Five electrons on a sphere

Five electrons move on a continuous sphere of radius R = 0.1 bohr. In units of R and ħ²/mR², and with angular momenta l, H = Σ½lᵢ² + ΣV over ten pairs, with V = 0.1/r along the chord r. E is the lowest level of symmetry ²D°.

Bounds are rounded outwards (lower ones down, upper ones up); a tiny safety margin can shift even round values. Gaps come from the printed numbers.

Shells l = 0, 1, 2, 3, … have energies 0, 1, 3, 6, … This symmetry first occurs in the configuration s²p³, and has 1, 5, 3, 2, 8, 12, 19, … multiplets at kinetic energies 3, 6, 7, 8, 9, 10, 11, … So r ≤ 2 gives E ≥ 3 + 10 × 0.05 = 3.5.

In Legendre polynomials 1/r = ΣPₖ and r = 4/3 − (4/5)P₁ − (4/21)P₂ − … By exchange symmetry and angular momentum J, that state and the first of some other symmetries have these numbers of pairs.
pair | J | ⟨1/r⟩ = ⟨P₀⟩ + ⟨P₁⟩ + … | ⟨r⟩ | ²D° | ²P° | ⁴S° | ²Dᵉ
s², symmetric | 0 | 1 | 4/3 | 1 | 1 | 1 | 0
sp, antisymmetric | 1 | 1 − 1/3 = 2/3 | 8/5 | 9/2 | 9/2 | 9/2 | 3
sp, symmetric | 1 | 1 + 1/3 = 4/3 | 16/15 | 3/2 | 3/2 | 3/2 | 1
p², antisymmetric | 1 | 1 + 0 − 1/5 = 4/5 | 48/35 | 3/2 | 3/2 | 3 | 3
p², symmetric | 0 | 1 + 0 + 2/5 = 7/5 | 44/35 | 0 | 2/3 | 0 | 1/3
p², symmetric | 2 | 1 + 0 + 1/25 = 26/25 | 232/175 | 3/2 | 5/6 | 0 | 8/3
For ²D°, first order is 3 + 0.1 × (1.0000 + 3.0000 + 2.0000 + 1.2000 + 1.5600), so E ≤ 3.877. Bazley's V ≥ Π(ΠV⁻¹Π)⁻¹Π, with Π projecting on this configuration, puts 1/⟨r⟩ for ⟨1/r⟩, giving 3 + 0.1 × (0.7500 + 2.8125 + 1.4063 + 1.0938 + 1.1315) ≈ 3.719. The untouched levels start at 6, so E ≥ 3.719.

Projecting V + c on all products under a kinetic cut leaves the others above cut − 10c. For example 1/(V + 1.6) ≈ 0.590 − 0.0297P₁ − 0.0262P₂ − 0.0235P₃ − … Against Rayleigh–Ritz there, relative to the Coulomb shift 0.871:
cut | multiplets | c | lower | upper | gap | time
8 | 9 | 0.4 | 3.830 | 3.873 | 4.9% | 60 ms
10 | 19 | 0.6 | 3.839 | 3.873 | 3.9% | 0.12 s
13 | 54 | 0.9 | 3.846 | 3.872 | 3.0% | 0.24 s
16 | 131 | 1.2 | 3.851 | 3.872 | 2.4% | 0.58 s
20 | 303 | 1.6 | 3.854 | 3.871 | 2.0% | 2.0 s
At the last cut c = 0 would give 3.829. Altogether 3.854 ≤ E ≤ 3.871. In the trial state's main configurations, the projected (and trial) state has weight 0.999 (0.999) in s²p³, and its pairs average P₁ ≈ −0.106 (−0.106), P₂ ≈ −0.027 (−0.027) and P₃ ≈ −0.001 (−0.001).

The same method encloses those other symmetries' lowest levels.
symmetry | first in | first order | lowest level | against E
²P° | s²p³ | 3 + 0.1 × (1.0000 + 3.0000 + 2.0000 + 1.2000 + 0.9333 + 0.8667) ≈ 3.900 | [3.870, 3.895] | order undecided
⁴S° | s²p³ | 3 + 0.1 × (1.0000 + 3.0000 + 2.0000 + 2.4000) ≈ 3.840 | [3.822, 3.837] | 0.017 to 0.049 below
²Dᵉ | sp⁴ | 4 + 0.1 × (2.0000 + 1.3333 + 2.4000 + 0.4667 + 2.7733) ≈ 4.897 | [4.869, 4.890] | 0.998 to 1.036 above